The order of levels in a linear-plus-quadratic potential in three dimensions

(a) A particle in three dimensions has H = −∇² + V with V = r²/2 − r (ħ²/2m = 1). Let E(n, ℓ) be the level with n radial nodes and angular momentum ℓ ≥ 0. Place E(1, 0) among the nodeless levels E(0, ℓ).
(b) As in (a), with V = 4r² − r.
(c) As in (a), with V = 9r² − r.

Bounds are rounded outwards (lower ones down, upper ones up). Percentages come from the rounded numbers as printed.

(a) Sector ℓ = 0. Here ∇²ψ = ψ″ + 2ψ′/r, with weight r². The harmonic potential V₀ = 81r²/256 has levels eₙ = (9/16)(4n + 3). Since
  V − V₀ + 64/47 = 47r²/256 − r + 64/47 = (47/256)(r − 128/47)² ≥ 0
min–max gives E(1, 0) ≥ 63/16 − 64/47 = 1937/752.

Take φ = r² e^(−2r) and the orthogonal χ = (r − 7/4)φ. Matrix elements are taken as (g, Hh) = ∫(g′h′ + Vgh). Averaging over the normalized φ², ⟨rⁿ⁺¹⟩/⟨rⁿ⟩ = (n + 7)/4, so ⟨1/r²⟩ = 8/15, ⟨1/r⟩ = 2/3, ⟨r⟩ = 7/4, ⟨r²⟩ = 7/2, ⟨r³⟩ = 63/8 and ⟨r⁴⟩ = 315/16. Then
  (φ, Hφ) = ⟨r²/2 − r + 4 − 8/r + 4/r²⟩ = 7/4 − 7/4 + 4 − 16/3 + 32/15 = 4/5
  (φ, Hχ) = ⟨r³/2 − 15r²/8 + 23r/4 − 17 + 20/r − 7/r²⟩ = 63/16 − 105/16 + 161/16 − 17 + 40/3 − 56/15 = 3/80
  (χ, Hχ) = ⟨r⁴/2 − 11r³/4 + 289r²/32 − 465r/16 + 225/4 − 91/(2r) + 49/(4r²)⟩ = 315/32 − 693/32 + 2023/64 − 3255/64 + 225/4 − 91/3 + 98/15 = 111/80
  ‖χ‖² = ⟨r² − 7r/2 + 49/16⟩ = 7/2 − 49/8 + 49/16 = 7/16
The Ritz values solve (E − 4/5)(E − 111/35) = 9/2800, so E(0, 0) ≤ 139/70 − √((83/70)² + 9/2800) < 0.80 and E(1, 0) ≤ 139/70 + √((83/70)² + 9/2800) < 3.18.

Sector ℓ = 1, where ψ = rf(r) times a harmonic and the weight is r⁴. The state f = e^(−a²r²/2) has ⟨rⁿ⁺²⟩/⟨rⁿ⟩ = (n + 5)/(2a²) and ⟨r⟩ = 8/(3√π·a), and kinetic energy 5a²/2. So ⟨H⟩ = 5a²/2 + 5/(4a²) − 8/(3√π·a), which has a minimum near a = 0.728, and a = 3/4 gives E(0, 1) ≤ 45/32 + 20/9 − 32/(9√π) < 1.63.

Sector ℓ = 3, where ψ = r³f(r) times a harmonic and the weight is r⁸. Here H ≥ inf U with U = V + div W − W² and div W = W′ + 8W/r. For W = 7r/12,
  div W = 21/4 and W² = 49r²/144
  U = 23r²/144 − r + 21/4
  U − 339/92 = 23r²/144 − r + 36/23 = (23/144)(r − 72/23)² ≥ 0
so E(0, 3) ≥ 339/92 > 3.68.

So E(0, 1) < E(1, 0) < E(0, 3), with 2.57 ≤ E(1, 0) ≤ 3.18, a width of 28% of its numerical height above E(0, 0). These bounds don't place E(0, 2). Numerically (uncertified), E(1, 0) ≈ 2.829, E(0, 0) ≈ 0.647, E(0, 1) ≈ 1.613, E(0, 2) ≈ 2.669 and E(0, 3) ≈ 3.777.

(b) Sector ℓ = 0. Here ∇²ψ = ψ″ + 2ψ′/r, with weight r². The harmonic potential V₀ = 361r²/100 has levels eₙ = (19/10)(4n + 3). Since
  V − V₀ + 25/39 = 39r²/100 − r + 25/39 = (39/100)(r − 50/39)² ≥ 0
min–max gives E(1, 0) ≥ 133/10 − 25/39 = 4937/390.

Take φ = r e^(−3r) and the orthogonal χ = (r − 5/6)φ. Averaging over the normalized φ², ⟨rⁿ⁺¹⟩/⟨rⁿ⟩ = (n + 5)/6, so ⟨1/r²⟩ = 3, ⟨1/r⟩ = 3/2, ⟨r⟩ = 5/6, ⟨r²⟩ = 5/6, ⟨r³⟩ = 35/36 and ⟨r⁴⟩ = 35/27. Then
  (φ, Hφ) = ⟨4r² − r + 9 − 6/r + 1/r²⟩ = 10/3 − 5/6 + 9 − 9 + 3 = 11/2
  (φ, Hχ) = ⟨4r³ − 13r²/3 + 59r/6 − 33/2 + 7/r − 5/(6r²)⟩ = 35/9 − 65/18 + 295/36 − 33/2 + 21/2 − 5/2 = −1/36
  (χ, Hχ) = ⟨4r⁴ − 23r³/3 + 121r²/9 − 997r/36 + 101/4 − 15/(2r) + 25/(36r²)⟩ = 140/27 − 805/108 + 605/54 − 4985/216 + 101/4 − 45/4 + 25/12 = 419/216
  ‖χ‖² = ⟨r² − 5r/3 + 25/36⟩ = 5/6 − 25/18 + 25/36 = 5/36
The Ritz values solve (E − 11/2)(E − 419/30) = 1/180, so E(0, 0) ≤ 146/15 − √((127/30)² + 1/180) < 5.50 and E(1, 0) ≤ 146/15 + √((127/30)² + 1/180) < 13.97.

Sector ℓ = 1, where ψ = rf(r) times a harmonic and the weight is r⁴. The state f = e^(−a²r²/2) has ⟨rⁿ⁺²⟩/⟨rⁿ⟩ = (n + 5)/(2a²) and ⟨r⟩ = 8/(3√π·a), and kinetic energy 5a²/2. So ⟨H⟩ = 5a²/2 + 10/a² − 8/(3√π·a), which has a minimum near a = 1.38, and a = 4/3 gives E(0, 1) ≤ 40/9 + 45/8 − 2/√π = 725/72 − 2/√π < 8.95.

Sector ℓ = 3, where ψ = r³f(r) times a harmonic and the weight is r⁸. Here H ≥ inf U with U = V + div W − W² and div W = W′ + 8W/r. For W = 23r/12,
  div W = 69/4 and W² = 529r²/144
  U = 47r²/144 − r + 69/4
  U − 3099/188 = 47r²/144 − r + 36/47 = (47/144)(r − 72/47)² ≥ 0
so E(0, 3) ≥ 3099/188 > 16.48.

So E(0, 1) < E(1, 0) < E(0, 3), with 12.65 ≤ E(1, 0) ≤ 13.97, a width of 17% of its numerical height above E(0, 0). These bounds don't place E(0, 2). Numerically (uncertified), E(1, 0) ≈ 12.791, E(0, 0) ≈ 5.188, E(0, 1) ≈ 8.921, E(0, 2) ≈ 12.708 and E(0, 3) ≈ 16.526.

(c) Sector ℓ = 0. Here ∇²ψ = ψ″ + 2ψ′/r, with weight r². The harmonic potential V₀ = 1225r²/144 has levels eₙ = (35/12)(4n + 3). Since
  V − V₀ + 36/71 = 71r²/144 − r + 36/71 = (71/144)(r − 72/71)² ≥ 0
min–max gives E(1, 0) ≥ 245/12 − 36/71 = 16963/852.

Take φ = r^(3/2) e^(−4r) and the orthogonal χ = (r − 3/4)φ. Averaging over the normalized φ², ⟨rⁿ⁺¹⟩/⟨rⁿ⟩ = (n + 6)/8, so ⟨1/r²⟩ = 16/5, ⟨1/r⟩ = 8/5, ⟨r⟩ = 3/4, ⟨r²⟩ = 21/32, ⟨r³⟩ = 21/32 and ⟨r⁴⟩ = 189/256. Then
  (φ, Hφ) = ⟨9r² − r + 16 − 12/r + 9/(4r²)⟩ = 189/32 − 3/4 + 16 − 96/5 + 36/5 = 293/32
  (φ, Hχ) = ⟨9r³ − 31r²/4 + 67r/4 − 28 + 51/(4r) − 27/(16r²)⟩ = 189/32 − 651/128 + 201/16 − 28 + 102/5 − 27/5 = 49/128
  (χ, Hχ) = ⟨9r⁴ − 29r³/2 + 361r²/16 − 713r/16 + 157/4 − 99/(8r) + 81/(64r²)⟩ = 1701/256 − 609/64 + 7581/512 − 2139/64 + 157/4 − 99/5 + 81/20 = 1031/512
  ‖χ‖² = ⟨r² − 3r/2 + 9/16⟩ = 21/32 − 9/8 + 9/16 = 3/32
The Ritz values solve (E − 293/32)(E − 1031/48) = 2401/1536, so E(0, 0) ≤ 2941/192 − √((1183/192)² + 2401/1536) < 9.04 and E(1, 0) ≤ 2941/192 + √((1183/192)² + 2401/1536) < 21.61.

Sector ℓ = 1, where ψ = rf(r) times a harmonic and the weight is r⁴. The state f = e^(−a²r²/2) has ⟨rⁿ⁺²⟩/⟨rⁿ⟩ = (n + 5)/(2a²) and ⟨r⟩ = 8/(3√π·a), and kinetic energy 5a²/2. So ⟨H⟩ = 5a²/2 + 45/(2a²) − 8/(3√π·a), which has a minimum near a = 1.71, and a = 5/3 gives E(0, 1) ≤ 125/18 + 81/10 − 8/(5√π) = 677/45 − 8/(5√π) < 14.15.

Sector ℓ = 3, where ψ = r³f(r) times a harmonic and the weight is r⁸. Here H ≥ inf U with U = V + div W − W² and div W = W′ + 8W/r. For W = 47r/16,
  div W = 423/16 and W² = 2209r²/256
  U = 95r²/256 − r + 423/16
  U − 2061/80 = 95r²/256 − r + 27/40 = (95/256)(r − 128/95)² + 1/760 ≥ 0
so E(0, 3) ≥ 2061/80 > 25.76.

So E(0, 1) < E(1, 0) < E(0, 3), with 19.90 ≤ E(1, 0) ≤ 21.61, a width of 15% of its numerical height above E(0, 0). These bounds don't place E(0, 2). Numerically (uncertified), E(1, 0) ≈ 20.017, E(0, 0) ≈ 8.342, E(0, 1) ≈ 14.125, E(0, 2) ≈ 19.951 and E(0, 3) ≈ 25.802.